Energy bounds for the spin-½ Ising–XX chain with bonds from the substitution A → AB, B → BAA

An infinite chain has spins Sₙ of length ½ (ħ = 1). A bond of type A adds SᶻₙSᶻₙ₊₁ to H, and one of type B adds 0.75 (SˣₙSˣₙ₊₁ + SʸₙSʸₙ₊₁). The letters are those of the infinite word that A → AB, B → BAA generates. Bound the ground-state energy per site, e.

Bounds are rounded outwards (lower ones down, upper ones up). Gaps come from the printed bounds.

The word begins ABBAABAAABABBAAABABABBAA. The letter counts transform by [[1, 2], [1, 1]], with leading eigenvalue 1 + √2, so A and B have frequencies 2 − √2 and −1 + √2. Counting longer words in the substituted ones gives theirs likewise. Share each term equally among the windows of three spins that hold it. H is the sum of the windows' operators, so e is at least the mean of their lowest levels.

bonds | frequency | operator | lowest level
AA | (2 − √2)/2 | 0.5 Sᶻ₁Sᶻ₂ + 0.5 Sᶻ₂Sᶻ₃ | −0.25
AB | (2 − √2)/2 | 0.5 Sᶻ₁Sᶻ₂ + 0.375 (Sˣ₂Sˣ₃ + Sʸ₂Sʸ₃) | −√13/16 ≈ −0.2253
BA | (2 − √2)/2 | 0.375 (Sˣ₁Sˣ₂ + Sʸ₁Sʸ₂) + 0.5 Sᶻ₂Sᶻ₃ | −√13/16 ≈ −0.2253
BB | (−4 + 3√2)/2 | 0.375 (Sˣ₁Sˣ₂ + Sʸ₁Sʸ₂) + 0.375 (Sˣ₂Sˣ₃ + Sʸ₂Sʸ₃) | −3√2/16 ≈ −0.2652

So e ≥ −0.2374.

On four spins equal shares give −0.2353. Shares may depend on the word, if they still add up along the chain. These optimized and rounded ones do better:

bonds | frequency | operator | lowest level
AAA | (−4 + 3√2)/2 | Sᶻ₂Sᶻ₃ | −0.25
AAB | 3 − 2√2 | 0.7 Sᶻ₂Sᶻ₃ + 0.25 (Sˣ₃Sˣ₄ + Sʸ₃Sʸ₄) | −√74/40 ≈ −0.2151
ABA | 3 − 2√2 | 0.3 Sᶻ₁Sᶻ₂ + 0.3 (Sˣ₂Sˣ₃ + Sʸ₂Sʸ₃) + 0.3 Sᶻ₃Sᶻ₄ | −3√2/20 ≈ −0.2121
ABB | (−4 + 3√2)/2 | 0.3 Sᶻ₁Sᶻ₂ + 0.3 (Sˣ₂Sˣ₃ + Sʸ₂Sʸ₃) + 0.15 (Sˣ₃Sˣ₄ + Sʸ₃Sʸ₄) | −0.2011
BAA | 3 − 2√2 | 0.2 (Sˣ₁Sˣ₂ + Sʸ₁Sʸ₂) + 0.7 Sᶻ₂Sᶻ₃ | −√65/40 ≈ −0.2016
BAB | (−4 + 3√2)/2 | 0.2 (Sˣ₁Sˣ₂ + Sʸ₁Sʸ₂) + 0.4 Sᶻ₂Sᶻ₃ + 0.25 (Sˣ₃Sˣ₄ + Sʸ₃Sʸ₄) | −√97/40 ≈ −0.2462
BBA | (−4 + 3√2)/2 | 0.2 (Sˣ₁Sˣ₂ + Sʸ₁Sʸ₂) + 0.4 (Sˣ₂Sˣ₃ + Sʸ₂Sʸ₃) + 0.3 Sᶻ₃Sᶻ₄ | −(6 + √17)/40 ≈ −0.2531

So e ≥ −0.2232.

On five spins equal shares give −0.2275. These optimized and rounded ones do better:

bonds | frequency | operator | lowest level
AAAB | (−4 + 3√2)/2 | 0.5 Sᶻ₂Sᶻ₃ | −0.125
AABA | (−4 + 3√2)/2 | 0.55 Sᶻ₂Sᶻ₃ + 0.25 (Sˣ₃Sˣ₄ + Sʸ₃Sʸ₄) | −√221/80 ≈ −0.18583
AABB | (10 − 7√2)/2 | Sᶻ₂Sᶻ₃ + 0.6 (Sˣ₃Sˣ₄ + Sʸ₃Sʸ₄) + 0.15 (Sˣ₄Sˣ₅ + Sʸ₄Sʸ₅) | −0.41815
ABAA | (10 − 7√2)/2 | 0.45 Sᶻ₁Sᶻ₂ + 0.5 (Sˣ₂Sˣ₃ + Sʸ₂Sʸ₃) + Sᶻ₃Sᶻ₄ | −√1241/80 ≈ −0.44035
ABAB | (−4 + 3√2)/2 | 0.45 Sᶻ₁Sᶻ₂ + 0.45 (Sˣ₂Sˣ₃ + Sʸ₂Sʸ₃) + 0.45 Sᶻ₃Sᶻ₄ + 0.15 (Sˣ₄Sˣ₅ + Sʸ₄Sʸ₅) | −0.35637
ABBA | (−4 + 3√2)/2 | 0.05 (Sˣ₂Sˣ₃ + Sʸ₂Sʸ₃) + 0.3 (Sˣ₃Sˣ₄ + Sʸ₃Sʸ₄) + 0.5 Sᶻ₄Sᶻ₅ | −0.20194
BAAA | (−4 + 3√2)/2 | 0.5 Sᶻ₃Sᶻ₄ | −0.125
BAAB | (10 − 7√2)/2 | 0 | 0
BABA | (10 − 7√2)/2 | 0.05 (Sˣ₁Sˣ₂ + Sʸ₁Sʸ₂) + 0.1 Sᶻ₂Sᶻ₃ + 0.1 (Sˣ₃Sˣ₄ + Sʸ₃Sʸ₄) | −√10/40 ≈ −0.07906
BABB | −7 + 5√2 | 0.05 (Sˣ₁Sˣ₂ + Sʸ₁Sʸ₂) + 0.55 Sᶻ₂Sᶻ₃ + 0.45 (Sˣ₃Sˣ₄ + Sʸ₃Sʸ₄) + 0.15 (Sˣ₄Sˣ₅ + Sʸ₄Sʸ₅) | −0.30365
BBAA | (−4 + 3√2)/2 | 0.1 (Sˣ₁Sˣ₂ + Sʸ₁Sʸ₂) + 0.3 (Sˣ₂Sˣ₃ + Sʸ₂Sʸ₃) + 0.5 Sᶻ₃Sᶻ₄ | −0.21765

So e ≥ −0.2158.

From above, cut the chain into blocks in symmetrized ground states, so that cut bonds average to zero. For example, open blocks have ground energies −0.250 for A, −0.375 for B, −0.750 for AAA, −0.701 for AAB, −0.625 for ABA, −0.706 for ABB and −0.791 for BAB. Optimized cuts give e ≤ −0.157 for blocks of up to 2 spins, −0.183 for 4, −0.193 for 6, −0.198 for 8, −0.202 for 10, −0.2038 for 12 and −0.2048 for 14. With up to six, the main blocks are BABAB (23% of the spins), AABAA (20%) and BAAAB (12%). After 8 substitutions A and B become blocks of 985 and 1393 spins that tile the chain with the frequencies of A and B. On them, matrix-product states of bond dimension 16 have energies of at most −209.18 and −295.98, so the mean energy over the mean length gives e ≤ −0.2124.

In the optimized lower bounds below, each window may pass to the next any operator on their common spins, which can beat the shares printed above. A gap is the distance to −0.2124, as a fraction of |e| ≈ 0.2124.

spins | words | equal shares | gap | optimized | gap | time
3 | 4 | −0.2374 | 12% | −0.2374 | 12% | 0.1 s
4 | 7 | −0.2353 | 11% | −0.2208 | 4.0% | 0.5 s
5 | 11 | −0.2275 | 7.1% | −0.2140 | 0.75% | 1 s
6 | 15 | −0.226 | 6.4% | −0.2136 | 0.56% | 3 s

Hence −0.2136 ≤ e ≤ −0.2124. The lower bound comes from the optimized windows of six spins in this table, by a separate certificate that is not printed.